Exactly solvable pieces for the SU(3) Heisenberg model on a modulated body-centred cubic lattice, J = (1, 1/2, 1/3, 1/2)

SU(3) spins, each with three colours, sit on an infinite body-centred cubic lattice with a periodic pattern of couplings. Its 3D cell has four sites (A1, A2, B, C), and B(0,1,0) is B shifted by (0,1,0) cells. Each cell's 16 bonds form four symmetry classes:
class 1, J₁ = 1: A1–B, A1–B(0,1,0), A2–B, A2–B(0,1,0) (making one-dimensional strands)
class 2, J₂ = 1/2: A1–C(1,0,−1), A1–C(1,−1,−1), A2–C(−1,0,0), A2–C(−1,−1,0) (making one-dimensional strands)
class 3, J₃ = 1/3: A1–C(0,0,−1), A1–C(0,−1,−1), A2–C, A2–C(0,−1,0) (making one-dimensional strands)
class 4, J₄ = 1/2: A1–B(1,0,0), A1–B(1,1,0), A2–B(−1,0,0), A2–B(−1,1,0) (making one-dimensional strands)
H = Σ J Pᵢⱼ counts each bond once, and Pᵢⱼ swaps two sites' colours. Bound the ground-state energy per site, e.

Decimal bounds are rounded outwards (lower ones down, upper ones up). Gaps and percentages come from the printed numbers.

Let pₖ be the mean of ⟨P⟩ over class k. The classes have 1, 1, 1 and 1 bonds per site, so e = p₁ + (1/2)p₂ + (1/3)p₃ + (1/2)p₄. An operator inequality on a small piece, averaged over its symmetry copies, constrains p₁, p₂, p₃ and p₄ in any state. Minimizing e under such constraints gives a lower bound. A piece's sites are numbered as listed. The sum C of all swaps within a set equals Σ (column − row) over the boxes of its Young diagram, which has at most three rows, and subsets' diagrams combine by the Littlewood–Richardson rule. Diagrams are given by row lengths, in the order of the C terms.

Single bonds allow −1 ≤ p₁, p₂, p₃, p₄ ≤ 1, so e ≥ −7/3, with the optimum p = (−1, −1, −1, −1).

Stars.
(a) On the four-arm star {B, A1, A2, A1(0,−1,0), A2(0,−1,0)}, P₁₂+P₁₃+P₁₄+P₁₅ = C(1…5) − C(2…5) has minimum −2, at [2,2,1] [2,2] (C = −2, 0) and [3,1,1] [3,1] (C = 0, 2), and next −1, at [4,1] [4] (C = 5, 6). Its four bonds of class 1 give 4p₁ ≥ −2, which the last optimum's −4 violates.
(b) On the six-arm star {A1, B, B(1,0,0), B(0,1,0), B(1,1,0), C(1,0,−1), C(1,−1,−1)}, P₁₂+P₁₃+P₁₄+P₁₅+P₁₆+P₁₇ = C(1…7) − C(2…7) has minimum −2, at [3,3,1] [3,3] (C = 1, 3), [4,2,1] [4,2] (C = 3, 5) and [5,1,1] [5,1] (C = 7, 9), and next −1. Its bonds 1–2, 1–4 (class 1), 1–6, 1–7 (class 2) and 1–3, 1–5 (class 4) give 2p₁ + 2p₂ + 2p₄ ≥ −2, which the last optimum's −6 violates.
(c) The six-arm star {A1, B, B(0,1,0), C(0,0,−1), C(1,0,−1), C(0,−1,−1), C(1,−1,−1)} has the levels of (b). Its bonds 1–2, 1–3 (class 1), 1–5, 1–7 (class 2) and 1–4, 1–6 (class 3) give 2p₁ + 2p₂ + 2p₃ ≥ −2, which the last optimum's −6 violates.
(d) On the eight-arm star {B, A1, A2, A1(−1,0,0), A1(0,−1,0), A2(1,0,0), A2(0,−1,0), A1(−1,−1,0), A2(1,−1,0)}, P₁₂+P₁₃+P₁₄+P₁₅+P₁₆+P₁₇+P₁₈+P₁₉ = C(1…9) − C(2…9) has minimum −2, at [4,4,1] [4,4] (C = 6, 8), [5,3,1] [5,3] (C = 8, 10), [6,2,1] [6,2] (C = 12, 14) and others, and next −1. Its bonds 1–2, 1–3, 1–5, 1–7 (class 1) and 1–4, 1–6, 1–8, 1–9 (class 4) give 4p₁ + 4p₄ ≥ −2, which the last optimum's −8 violates.
By (a), (b), (c) and (d), e = (1/24)(4p₁) + (1/12)(2p₁ + 2p₂ + 2p₄) + (1/6)(2p₁ + 2p₂ + 2p₃) + (1/12)(4p₁ + 4p₄) ≥ −1/12 − 1/6 − 1/3 − 1/6 = −3/4, now at p = (−1/2, −1/2, 0, 0).

Complete multipartite pieces.
(e) On the square {A1, A2, B, B(0,1,0)} (opposite corners first), P₁₃+P₁₄+P₂₃+P₂₄ = C(1…4) − C(3,4) − C(1,2) has minimum −2, at [2,1,1] [2] [1,1] (C = −2, 1, −1) and [2,2] [2] [2] (C = 0, 1, 1), up to swapping like groups of sites, and next 0, for example at [2,1,1] [1,1] [1,1] (C = −2, −1, −1). Its four bonds of class 1 give 4p₁ ≥ −2, which the last optimum's −2 just meets.
They gain nothing, as p = (−1/2, −1/2, 0, 0) still satisfies all 17 inequalities kept for these pieces. The others aren't listed here.

Trial states give upper bounds.
A group of n sites, antisymmetrized in n colours, has P = −1 inside. Between groups of n and m sites with s colours in common, ⟨P⟩ = s/(nm).
Colour {A1, B(0,1,0)} with 1,2, {A2, C(−1,−1,0)} with 1,3, {B, A1(0,−1,0)} with 2,3, {A2(0,0,1), B(0,0,1)} with 1,2, {C(0,0,1), A2(1,0,1)} with 1,3 and {A1(0,0,2), C(1,0,1)} with 2,3, and repeat by (1,1,0), (1,−2,0) and (0,1,1). Then p₁ = (3 × (−1) + 9 × 1/4)/12 = −1/16, p₂ = (3 × (−1) + 8 × 1/4 + 1/2)/12 = −1/24, p₃ = (8 × 1/4 + 4 × 1/2)/12 = 1/3 and p₄ = (9 × 1/4 + 3 × 1/2)/12 = 5/16, so e ≤ 53/288 < 0.1841.
Colour {A1, B, A1(0,−1,0)} with 1,2,3, {A2, B(0,1,0), C(−1,0,0)} with 1,2,3, {C, A2(1,0,0), C(0,−1,0)} with 1,2,3 and {B(0,0,1), A1(0,−1,1), A2(0,−1,1)} with 1,2,3, and repeat by (1,1,0), (1,−2,0) and (0,1,1). Then p₁ = (5 × (−1) + 7 × 1/3)/12 = −2/9, p₂ = (3 × (−1) + 9 × 1/3)/12 = 0, p₃ = 1/3 and p₄ = 1/3, so e ≤ 1/18 < 0.0556.
Random colours have e = 7/9, and the second state gains 13/18 on that.

Each row keeps the pieces above it, except in the last column. Gaps run from the exact fractions above to the 1/18 of the second state, relative to that gain.
pieces added | inequalities kept for these pieces (the strongest for each left side) | e ≥ | gap | e ≥ from these and single bonds
single bonds | 8 | −2.3334 | 331% | −2.3334
stars | 43 | −0.7500 | 112% | −0.7500
complete multipartite pieces | 17 | −0.7500 | 112% | −1.1667
The last column also rests on:
  2p₁ + 2p₄ ≥ −2, from equal weights on the square {A1, A1(1,0,0), B(1,0,0), B(1,1,0)} (opposite corners first)
  2p₂ + 2p₃ ≥ −2, from equal weights on the square {A1, A1(1,0,0), C(1,0,−1), C(1,−1,−1)} (opposite corners first)
  2p₁ + 2p₂ ≥ −2, from equal weights on the square {A1, A1(0,1,0), B(0,1,0), C(1,0,−1)} (opposite corners first)
  for complete multipartite pieces, e = (1/12)(4p₁) + (1/4)(2p₁ + 2p₄) + (1/6)(2p₂ + 2p₃) + (1/12)(2p₁ + 2p₂) ≥ −1/6 − 1/2 − 1/3 − 1/6 = −7/6
Of the inequalities kept in all rows together, 52 aren't printed above, as no bound in the table needs them.

So −0.7500 ≤ e ≤ 0.0556. The second state leaves slack 10/9 in (a), 20/9 in (b), 20/9 in (c) and 22/9 in (d). Multiplied by 1/24, 1/12, 1/6 and 1/12, that is 6%, 23%, 46% and 25% of the gap of 29/36. With e ≤ 1/18, single bonds and the lettered inequalities force p₁ ≥ −0.500.

With unweighted pieces alone, the bound depends on the number of colours as follows:
colours | inequalities that decide | e ≥
2 | 4p₁ ≥ −1 (four-arm star); 2p₁ + 2p₂ + 2p₄ ≥ −1 (six-arm star); 2p₁ + 2p₂ + 2p₃ ≥ −1 (six-arm star); 4p₁ + 4p₄ ≥ −1 (eight-arm star) | −3/8
3 | 4p₁ ≥ −2 (four-arm star); 2p₁ + 2p₂ + 2p₄ ≥ −2 (six-arm star); 2p₁ + 2p₂ + 2p₃ ≥ −2 (six-arm star); 4p₁ + 4p₄ ≥ −2 (eight-arm star) | −3/4
4 | 4p₁ ≥ −3 (four-arm star); 2p₁ + 2p₂ + 2p₄ ≥ −3 (six-arm star); 2p₁ + 2p₂ + 2p₃ ≥ −3 (six-arm star); 4p₁ + 4p₄ ≥ −3 (eight-arm star) | −9/8
5 | p₁ ≥ −1 (bond); 2p₁ + 2p₂ + 2p₄ ≥ −4 (six-arm star); 2p₁ + 2p₂ + 2p₃ ≥ −4 (six-arm star); 4p₁ + 4p₄ ≥ −4 (eight-arm star) | −3/2
6 | p₁ ≥ −1 (bond); p₂ ≥ −1 (bond); 4p₁ + 4p₄ ≥ −5 (eight-arm star); 4p₂ + 4p₃ ≥ −5 (eight-arm star) | −41/24
8 | p₁ ≥ −1 (bond); p₂ ≥ −1 (bond); 4p₁ + 4p₄ ≥ −7 (eight-arm star); 4p₂ + 4p₃ ≥ −7 (eight-arm star) | −17/8